Quantum bond vibrations in an acyclic C₁₂H₁₄ skeleton

In a Su–Schrieffer–Heeger model without Coulomb terms, 12 π electrons in all, each of spin ½, move on 12 carbon atoms, bonded along 1–2–3–4–5–6–7–8, 4–11–12, 6–9–10. The one-electron matrix h has −t on each of the 11 bonds, and each t is the coordinate of its own untruncated oscillator, with the potential (t − 1)²/κ and the quantum ω. In units of an unstrained bond's hopping, κ = 0.4 and ω = 0.1. Enclose the ground energy E, counted from the free oscillators' zero-point energy.

Bounds are rounded outwards (lower ones down, upper ones up), and both terms of a bond's energy are rounded so as to lower it. The tables' gaps come from the printed numbers.

At t = 1, det(x + h) = (x − 1)(x + 1)(x¹⁰ − 10x⁸ + 33x⁶ − 41x⁴ + 16x² − 1). The occupied Hückel levels are −2.147, −1.768, −1.278, −1.000, −0.745, −0.277, which before rounding give −14.429. A Lewis structure that doubles 1–2, 3–4, 5–6, 7–8, 9–10, 11–12, at t = 1.4, gives E ≤ −6·2.4 = −14.4.

At any geometry the electrons' energy is at least −tr|X|, with X = h − μ, and tr|X| ≤ tr(A + XA⁻¹X)/2 for every matrix A > 0. That is quadratic in the t's, so H lies above a set of softened harmonic oscillators. For μ = 0 and a diagonal A, each atom adds −A/2. A bond gains −ct², with c the mean of 1/A on its two atoms, and its ground energy is −c/(1 − κc) + (ω/2)(√(1 − κc) − 1).
A = 1.8, as in McClelland's bound, gives E ≥ −12·0.9 − 11(0.7143 + 0.006) = −18.7233. Better, take A = 1.4 on the four atoms with one bond, 1.8 on the six atoms with two bonds and 2.2 on the two atoms with three bonds:
four bonds of type 1–2: c = 40/63, 1 − κc = 47/63, energy −0.8511 − 0.0069
one bond of type 2–2: c = 5/9, 1 − κc = 7/9, energy −0.7143 − 0.006
six bonds of type 2–3: c = 50/99, 1 − κc = 79/99, energy −0.633 − 0.0054
So E ≥ −(4·1.4 + 6·1.8 + 2·2.2)/2 − 4·0.858 − 1·0.7203 − 6·0.6384 = −18.3827.

From above, relaxing the bonds to t = 1 + κp, with p the bond order, moves the levels to −2.64, −2.20, −1.64, −1.36, −1.03, −0.43, at an elastic cost of 2.104. From the unrounded levels, that determinant gives E ≤ −16.506, and mixing in states with one phonon and one electron–hole pair gives E ≤ −16.525 (30 ms). The unrounded levels' HOMO–LUMO gap goes from 0.554 to 0.863. The tables give upper minus lower bound relative to the upper bound's gain over Hückel, here 2.096. The choice A = |X|, with μ at the Fermi level, makes the inequality exact at one geometry. At the relaxed one its diagonal is 1.19, 1.74, 1.50, 1.93, 1.52, 1.89, 1.70, 1.24, 1.70, 1.24, 1.70, 1.26. The first two rows are worked above, and each later bound is a separate certificate with a full matrix A.
A | E ≥ | gap
a number | −18.7233 | 105%
by number of bonds | −18.3827 | 89%
|X| with every t ≈ 1.26 | −16.757 | 11%
|X| at the relaxed geometry | −16.614 | 4.2%
optimized (10 ms) | −16.613 | 4.2%

At the relaxed geometry the comparison potential touches the true one and is convex, so for classical nuclei that geometry is the global minimum (to 10⁻⁶ in energy). The optimized A leaves frequencies of 0.70, 0.73, 0.76, 0.76, 0.78, 0.80, 0.85, 0.87, 0.88, 0.89, 0.90 times ω. Against the determinant it loses 0.107, 1.3% of that in the potential's minimum and 98.7% in zero-point energy, while the phonon admixture gains 0.019. Uncertified:
bonds | Hückel p | relaxed t | mean t in the lower bound
1–2 | 0.84 | 1.35 | 1.35
2–3 | 0.52 | 1.19 | 1.19
3–4 | 0.67 | 1.29 | 1.28
4–5 | 0.50 | 1.19 | 1.19
4–11 | 0.42 | 1.15 | 1.15
5–6 | 0.70 | 1.30 | 1.29
6–7, 6–9 | 0.44 | 1.16 | 1.16
7–8, 9–10 | 0.89 | 1.36 | 1.36
11–12 | 0.90 | 1.37 | 1.37

one change | range of relaxed t | E ≥, relaxed A | E ≥, optimized A | E ≤ | gap
ω = 0.03 | as above | −16.539 | −16.539 | −16.512 | 1.3%
ω = 0.3 | as above | −16.829 | −16.817 | −16.560 | 12%
ω = 0.5 | as above | −17.045 | −17.013 | −16.590 | 20%
ω = 1 | as above | −17.583 | −17.475 | −16.649 | 37%
κ = 0.1 | 1.04 to 1.09 | −14.975 | −14.975 | −14.949 | 5.0%
κ = 0.2 | 1.08 to 1.18 | −15.521 | −15.520 | −15.472 | 4.6%
κ = 0.3 | 1.12 to 1.27 | −16.067 | −16.066 | −15.997 | 4.4%
κ = 1.2 | 1.37 to 2.14 | −21.042 | −21.039 | −20.854 | 2.9%
κ = 1.5 | 1.43 to 2.44 | −22.729 | −22.727 | −22.519 | 2.6%